An electron and a repulsive charge in a hard sphere with a trigonal field and a magnetic field

In atomic units and without spin, H = ½(p + A)² + 1/r + 0.5(x³ − 3xy²), with A = ½(−y, x, 0), in the continuum ball r < 2, with ψ = 0 at its wall. Enclose E, the lowest level with L_z ≡ 0 mod 3 and even parity in z. Levels are counted within that sector.

Bounds are rounded outwards (lower ones and floors down, upper ones up). Gaps come from the printed numbers.

Split off U = 0.5(x³ − 3xy²) + 0.125(x² + y²), which is at least −4 in the ball. The rest, including ½L_z, separates, and local energies bound its first levels:
level | orbital (m) | at least | with U = −4
1 | 1s | 2.363 | −1.637
2 | 3d (0) | 4.961 | 0.961
3 | 4f (−3) | 5.358 | 1.358
4 | 2s | 6.433 | 2.433
5 | 4f (3) | 8.358 | 4.358
6 | 5g (0) | 9.087 | 5.087

Try f = (2 − r)Y(0, 0), where Y(ℓ, m) are normalized spherical harmonics with Condon–Shortley signs.
  (x³ − 3xy²)Y(0, 0) = r³[−(2√35/35)Y(3, 3) + (2√35/35)Y(3, −3)], and ⟨r³⟩ = 10/7.
  (x² + y²)Y(0, 0) = r²[(2/3)Y(0, 0) − (2√5/15)Y(2, 0)], and ⟨r²⟩ = 8/7.
With ⟨½p²⟩ = 5/4 and ⟨1/r⟩ = 5/4, E ≤ 1.25 + 1.25 + 2/21 ≤ 2.596, and the variance is 2.044. Temple's bound E ≥ ⟨H⟩ − variance/(ρ − ⟨H⟩) needs a floor ρ under level 2 but above ⟨H⟩, and 0.961 is too low.

To raise it, replace U by sU − 4(1 − s), so that every level rises with s. A floor ρ for one level then stays valid at larger s. There, each negative root of (H − ρ)v = μ(H − ρ)²v in a basis gives a floor ρ + 1/μ for one of the levels below (Lehmann). With 190 polynomials, and each s chosen beforehand from their Ritz values:
s | floor used | new floors, from level 1 | seconds, given the matrices
0.15 | 5.087 for level 6 | −1.022, 1.570, 1.993, 3.050, 4.991 | 0.01
0.6 | 4.991 for level 5 | 0.806, 3.327, 3.907, 4.910 | 0.01
0.8 | 4.910 for level 4 | 1.610, 4.086, 4.751 | 0.01
0.95 | 4.751 for level 3 | 2.210, 4.648 | 0.01
With ρ = 4.648 as the floor for level 2, the single function f gives about 2.5952 − 2.044/2.053, so E ≥ 1.59. Four orthogonal functions, each normalized, do better:
function | row of H | row of H² | coefficient
(2 − r)Y(0, 0) | 2.5952, −0.5984, −0.3329, 0.3329 | 8.779, −9.108, −3.989, 2.990 | 15
(2 − r)(r − 1)Y(0, 0) | −0.5984, 7.1111, −0.4404, 0.4404 | −9.108, 74.545, −7.827, 6.506 | 2
r³(2 − r)Y(3, 3) | −0.3329, −0.4404, 9.3189, 0 | −3.989, −7.827, 111.606, −0.724 | 1
r³(2 − r)Y(3, −3) | 0.3329, 0.4404, 0, 6.3189 | 2.990, 6.506, −0.724, 64.692 | −1
That mixture has ⟨H⟩ ≈ 568.601/231 ≈ 2.46148, ⟨H²⟩ ≈ 1638.019/231 ≈ 7.0910 and variance 1.0321, so 1.98 ≤ E ≤ 2.47.

Lehmann's lower bound is Temple's for the best mixture. Here it and Ritz's upper bound use polynomials in r, x, y and z that vanish at the wall, and Δ ≈ 2.42 is the distance to level 2.
degree | functions | Lehmann from 4.648 | Ritz | gap/Δ | seconds, given the matrices
1 | 1 | 1.59 | 2.60 | 0.42 | 0.004
2 | 2 | 1.95 | 2.52 | 0.24 | 0.003
3 | 4 | 2.35 | 2.48 | 0.054 | 0.004
4 | 8 | 2.384 | 2.419 | 0.014 | 0.005
5 | 13 | 2.4048 | 2.4117 | 0.0029 | 0.003
7 | 30 | 2.4087 | 2.4106 | 7.9e-4 | 0.004
9 | 57 | 2.410249 | 2.410295 | 1.9e-5 | 0.005
11 | 98 | 2.4102891 | 2.4102906 | 6.2e-7 | 0.007
The first floor, 0.961, is below E itself.

The best function has ⟨x³ − 3xy²⟩ ≈ −0.254 (f has 0) and ⟨x² + y²⟩ ≈ 0.896 (f has 0.762), and its largest weights are 0.9834 on Y(0, 0), 0.0131 on Y(3, −3), 0.0034 on Y(3, 3), 7.8e-5 on Y(6, −6) and 1.5e-5 on Y(2, 0) (uncertified).

Scaling the applied fields:
factor | steps in s | level 2's floor before | after | lower | upper
0.1 | 1 | 4.561 | 4.961 | 2.36421 | 2.36422
0.3 | 1 | 3.761 | 4.958 | 2.36831 | 2.36832
0.7 | 3 | 2.161 | 4.925 | 2.38785 | 2.38786
1 | 4 | 0.961 | 4.648 | 2.41028 | 2.41030
1.3 | 6 | −0.292 | 4.644 | 2.43573 | 2.43574